Is Seidl's plan optimal for three electrons with a softened Coulomb repulsion?

On a continuous line, the unit cells from x = 0 to 10 have constant densities ρ = A 0.1, B 0.1, C 0.3, D 0.6, E 0.4, F 0.4, G 0.6, H 0.3, J 0.1, K 0.1. Pairs at distance d repel with w = 1/√(d² + 12.25). V is the least mean repulsion of any plan, a joint distribution of the 3 positions with density ρ.

Bounds on V are rounded outwards (lower ones down, upper ones up), and percentages come from the printed numbers. Numbers after “at least” are rounded down, and those after “within” up, as is the constant κ.

With ∫xρ = 15 and ∫x²ρ = 88.40, the mean d² of a pair is at most (88.40 − 225/3) = 13.4, which would need a fixed centre of mass. As w is falling and convex in d², V ≥ 0.592.

The running totals of ρ are 0.1, 0.2, 0.5, 1.1, 1.5, 1.9, 2.5, 2.8, 2.9, 3. Seidl's plan puts particles where they reach t, t + 1 and t + 2, for t uniform in (0, 1), moving linearly through
t | positions | repulsion, at the unrounded positions
0 | 0, 3.83, 6.17 | 0.571
0.1 | 1, 4, 6.33 | 0.611
0.2 | 2, 4.25, 6.5 | 0.656
0.5 | 3, 5, 7 | 0.684
0.8 | 3.5, 5.75, 8 | 0.656
0.9 | 3.67, 6, 9 | 0.611
1 | 3.83, 6.17, 10 | 0.571
Integrating over t gives V ≤ 0.6469517. The plan would be optimal if w were convex in d, but w is concave below d ≈ 2.47. The tangent at d = 4.46 stays under w down to 0, and using it on that stretch makes w convex and gives V ≥ 0.6282836. The two differ because neighbours come within 2.00.

A plan on cell centres becomes a continuous one, with the same distances, when all particles slide together across their cells. This one gives V ≤ 0.6457:
probability | cells | d | repulsion, rounded
0.1 | AEG | 4, 6, 2 | 0.1881 + 0.1440 + 0.2481 = 0.5802
0.1 | BFG | 4, 5, 1 | 0.1881 + 0.1638 + 0.2747 = 0.6266
0.2 | CFG | 3, 4, 1 | 0.2169 + 0.1881 + 0.2747 = 0.6797
0.1 | CGG | 4, 4, 0 | 0.1881 + 0.1881 + 0.2857 = 0.6619
0.1 | DDH | 0, 4, 4 | 0.2857 + 0.1881 + 0.1881 = 0.6619
0.2 | DEH | 1, 4, 3 | 0.2747 + 0.1881 + 0.2169 = 0.6797
0.1 | DEJ | 1, 5, 4 | 0.2747 + 0.1638 + 0.1881 = 0.6266
0.1 | DFK | 2, 6, 4 | 0.2481 + 0.1440 + 0.1881 = 0.5802

For a lower bound, take any plan and round each coordinate up or down at random, independently and without bias, to a mesh of spacing h. That adds a variance of h²/6 on average, so if w″ ≤ κ the repulsion rises by at most κh²/6 for each pair, or κh²/2 in all. Here w″ peaks at d² = 18.375, and κ = 0.00473 suffices. Whatever the plan, each cell's weight goes equally to its ends, giving node occupations m. So for any potential u on the nodes, the rounded plan costs at least the mesh bound, Σmu + min(repulsion − Σu), minimized over all their configurations. For h = 1, with an optimal u rounded:
x = 0, 1, 2, 3, 4, 5, 6, 7, 8, 9, 10: m = 0.05, 0.1, 0.2, 0.45, 0.5, 0.4, 0.5, 0.45, 0.2, 0.1, 0.05; u = 0, 0.0428, 0.0914, 0.1469, 0.1847, 0.1892, 0.1847, 0.1469, 0.0914, 0.0428, 0
Rounded down, Σmu is 0.43771 and the minimum is 0.20120, with particles at 2, 6 and 6.

Finer meshes, with upper bounds from sliding plans across cells of side h (the best of which stands for V in gap/V), give
h | nodes | mesh bound | κh²/2, rounded up | V ≥ | V ≤ | gap/V | time
1 | 11 | 0.6389 | 0.0024 | 0.6365 | 0.6457 | 1.4% | 0.02 s
1/2 | 21 | 0.64127 | 0.00060 | 0.64067 | 0.64284 | 0.34% | 0.01 s
1/4 | 41 | 0.64175 | 0.00015 | 0.64160 | 0.64219 | 0.092% | 0.04 s
1/8 | 81 | 0.641909 | 0.000037 | 0.641872 | 0.642021 | 0.023% | 0.1 s
1/16 | 161 | 0.641950 | 0.000010 | 0.641940 | 0.641980 | 0.0062% | 0.5 s
1/32 | 321 | 0.6419618 | 0.0000024 | 0.6419594 | 0.6419684 | 0.0014% | 4 s

In the finest mesh plan, particles can coincide, and the centre of mass has variance 0.32, against 0.73 in Seidl's. A particle's mean distance to its nearest neighbour, by its cell, is (uncertified)
cell | A | B | C | D | E | F | G | H | J | K
Seidl's plan | 3.42 | 2.62 | 2.12 | 2.22 | 2.17 | 2.17 | 2.22 | 2.12 | 2.63 | 3.42
mesh plan | 4.05 | 3.53 | 3.30 | 1.02 | 1.44 | 1.44 | 1.02 | 3.30 | 3.53 | 4.05

The best of these bounds are 0.6419594 ≤ V ≤ 0.6419684, so Seidl's plan is too high by at least 0.77%. Changing the range in w = 1/√(d² + s), and taking the better of the mesh h = 1/16 and the bounds from Seidl's plan:
s | V ≥ | V ≤ | Seidl's plan | which is
1 | 1.0098 | 1.0099 | 1.0099 | optimal, as the tangent at d = 1.28 leaves w unchanged at all its distances
4 | 0.851889 | 0.851944 | 0.851944 | within 0.0065%, but not proved optimal
30.25 | 0.4672 | 0.4674 | 0.4729 | too high by at least 1.1%
110.25 | 0.27103 | 0.27105 | 0.27273 | too high by at least 0.61%